Intermediate Hamiltonians for a Coulomb potential with an exponential well

In the continuum in three dimensions, H = −½∇² + V(r) in atomic units, with V(r) = −1/r − 2e^(−r). Bound the lowest level E with ℓ = 0 and with ℓ = 1, by splitting off a solvable Coulomb Hamiltonian H₀ and projecting the rest on N functions. Errors, in brackets, are relative to the binding energy.

Bounds are rounded outwards (lower ones down, upper ones up), and the Sturmians' κ and Z in the safe direction. Errors come from the printed numbers.

Write H = H₀ + W with W > 0. By Cauchy–Schwarz, W ≥ Σ|i⟩(B⁻¹)ᵢⱼ⟨j| for any N functions, where Bᵢⱼ = ⟨i|1/W|j⟩. Bazley takes H₀'s lowest eigenstates, so the levels are bounded below by those of an N×N matrix, but capped at the first level of H₀ that is left out. Ritz's upper bound uses ⟨i|W|j⟩ in place of B⁻¹. Integrals and eigenvalues are enclosed in interval arithmetic, and errors are measured from the middle of a validated node count's interval. The tables give that matrix's lowest eigenvalue, the cap, and the resulting bounds.

For ℓ = 0, −1.22953024 < E < −1.22953023, and the next level is between −0.2174 and −0.2173. The base potential −1.8/r leaves W = 0.8/r − 2e^(−r). H₀'s levels begin −1.62, −0.405 and −0.18, and its first two reduced radial functions are r e^(−9r/5) and (1 − 9r/10)r e^(−9r/10). In the first, ⟨1/W⟩ ≈ 7.74276, whose inverse 0.129153 replaces ⟨W⟩ = 146412/304175 ≈ 0.481341. For N = 2, with normalized functions, B ≈ [[7.74276, −0.752135], [−0.752135, 6.49210]] and B⁻¹ ≈ [[0.130623, 0.0151332], [0.0151332, 0.155787]].
N | matrix's lowest | cap | lower | Ritz | lower, next level
1 | −1.491 | −0.405 | −1.50 (22%) | −1.138 (7.4%) | −0.405 (86%)
2 | −1.490 | −0.18 | −1.49 (21%) | −1.155 (6.1%) | −0.250 (15%)
3 | −1.489 | −81/800 | −1.49 (21%) | −1.159 (5.7%) | −0.249 (15%)
4 | −1.489 | −0.0648 | −1.49 (21%) | −1.160 (5.7%) | −0.249 (15%)
6 | −1.489 | −81/2450 | −1.49 (21%) | −1.161 (5.6%) | −0.249 (15%)

The deeper base −11/r, tuned for N = 6, has the levels −60.5, −121/8 and −121/18. In its lowest state, ⟨1/W⟩ ≈ 0.01404731, whose inverse 71.1880 replaces ⟨W⟩ = 1317074/12167 ≈ 108.250. For N = 2, with normalized functions, B ≈ [[0.0140473, −0.00541238], [−0.00541238, 0.0582795]] and B⁻¹ ≈ [[73.8299, 6.85653], [6.85653, 17.7955]].
N | matrix's lowest | cap | lower | Ritz | lower, next level
1 | 10.69 | −121/8 | −15.2 (1140%) | 47.8 (3990%) | −15.2 (6890%)
2 | −0.684 | −121/18 | −6.73 (447%) | 0.12 (110%) | −6.73 (3000%)
3 | −1.3001 | −121/32 | −3.79 (208%) | −1.141 (7.2%) | −3.79 (1640%)
4 | −1.3135 | −2.42 | −2.42 (97%) | −1.184 (3.7%) | −2.42 (1010%)
6 | −1.3135 | −121/98 | −1.314 (6.9%) | −1.184 (3.7%) | −1.24 (471%)
The cap sets the lower bound on E at N = 1, 2, 3 and 4.

Bound Coulomb states are not complete, but the Sturmians Sₙ, which are r e^(−κr) times Laguerre polynomials orthonormal in the weight 1/r, are. With a base −Z/r, they make H₀ + ½κ² diagonal, with entries κ(n + 1) − Z for n = 0, 1, …. Projecting W on Sₙ/r then proves E ≥ −½κ² if that diagonal plus B⁻¹ is positive, and no omitted entry is negative. Any Z ≥ 1.8 keeps W positive, and Z is taken about as large as the omitted entries allow. The Ritz column uses its own κ, at which −½κ² is its result. For N = 1, κ = 1.5734 and Z = 3.1 give the entries −1.5266 and 0.0468, and B⁻¹ ≈ 1.526697 lifts the first to 0.000097. For N = 2, κ = 1.56843 and Z = 4.7 give the entries −3.13157, −1.56314 and 0.00529. Then B ≈ [[0.31898641, −0.010558135], [−0.010558135, 0.31360972]], and the sum [[0.0068570, 0.10566], [0.10566, 1.6291]] has determinant 6.7×10⁻⁶.
N | κ | Z | lower | Sturmian Ritz | time
1 | 1.5734 | 3.1 | −1.2378 (0.67%) | −1.212 (1.4%) | 50 ms
2 | 1.56843 | 4.7 | −1.22999 (0.037%) | −1.2222 (0.60%) | 0.1 s
3 | 1.568159 | 6.2 | −1.229562 (0.0026%) | −1.22865 (0.072%) | 0.2 s
4 | 1.56813987 | 7.8 | −1.2295314 (0.000095%) | −1.229481 (0.0040%) | 0.3 s
From below, one Sturmian beats the best result with six bound states.

For ℓ = 1, −0.2658286 < E < −0.2658285, and the next level is between −0.07705 and −0.07704. With the base −1.8/r, H₀'s levels begin −0.405, −0.18 and −81/800, and its first two reduced radial functions are r²e^(−9r/10) and (1 − 3r/10)r²e^(−3r/5). In the first, ⟨1/W⟩ ≈ 7.79382, whose inverse 0.128307 replaces ⟨W⟩ = 943983/6722800 ≈ 0.140415. For N = 2, with normalized functions, B ≈ [[7.79382, 0.424114], [0.424114, 9.71272]] and B⁻¹ ≈ [[0.128612, −0.00561597], [−0.00561597, 0.103203]].
N | matrix's lowest | cap | lower | Ritz | lower, next level
1 | −0.2767 | −0.18 | −0.277 (4.2%) | −0.2645 (0.50%) | −0.180 (134%)
2 | −0.2765 | −81/800 | −0.277 (4.2%) | −0.2646 (0.46%) | −0.1013 (31%)
3 | −0.2764 | −0.0648 | −0.277 (4.2%) | −0.2647 (0.42%) | −0.0783 (1.6%)
4 | −0.2762 | −0.045 | −0.277 (4.2%) | −0.2647 (0.42%) | −0.0783 (1.6%)
6 | −0.2761 | −81/3200 | −0.277 (4.2%) | −0.2648 (0.39%) | −0.0783 (1.6%)

The deeper base −5.7/r, tuned for N = 6, has the levels −4.06125, −1.805 and −1.0153125. In its lowest state, ⟨1/W⟩ ≈ 0.218223, whose inverse 4.58247 replaces ⟨W⟩ ≈ 5.80619. For N = 2, with normalized functions, B ≈ [[0.218223, −0.0743015], [−0.0743015, 0.512582]] and B⁻¹ ≈ [[4.82038, 0.698740], [0.698740, 2.05219]].
N | matrix's lowest | cap | lower | Ritz | lower, next level
1 | 0.5212 | −1.805 | −1.81 (581%) | 1.75 (758%) | −1.81 (2250%)
2 | −0.2410 | −1.0153125 | −1.016 (282%) | −0.220 (17%) | −1.016 (1220%)
3 | −0.26737 | −0.6498 | −0.650 (145%) | −0.2622 (1.4%) | −0.650 (744%)
4 | −0.26776 | −0.45125 | −0.452 (70%) | −0.2634 (0.91%) | −0.452 (487%)
6 | −0.26776 | −0.253828 | −0.2678 (0.74%) | −0.2635 (0.88%) | −0.254 (230%)
The cap sets the lower bound on E at N = 1, 2, 3 and 4.

With Sturmians, the entries are κ(n + 2) − Z. For N = 1, κ = 0.7351 and Z = 2.2 give the entries −0.7298 and 0.0053, and B⁻¹ ≈ 0.729919 lifts the first to 0.00012. For N = 2, κ = 0.7302 and Z = 2.9 give the entries −1.4396, −0.7094 and 0.0208. Then B ≈ [[0.6833125, 0.09306566], [0.09306566, 0.6439387]], and the sum [[0.0532445, −0.215754], [−0.215754, 0.874725]] has determinant 0.000025.
N | κ | Z | lower | Sturmian Ritz | time
1 | 0.7351 | 2.2 | −0.2702 (1.6%) | −0.237 (11%) | 40 ms
2 | 0.7302 | 2.9 | −0.26660 (0.29%) | −0.2625 (1.3%) | 0.1 s
3 | 0.72962 | 3.6 | −0.26618 (0.13%) | −0.26539 (0.16%) | 0.2 s
4 | 0.72937 | 4.3 | −0.26600 (0.064%) | −0.26545 (0.14%) | 0.4 s
6 | 0.729177 | 5.8 | −0.265850 (0.0081%) | −0.26565 (0.067%) | 0.5 s
From below, two Sturmians beat the best result with six bound states.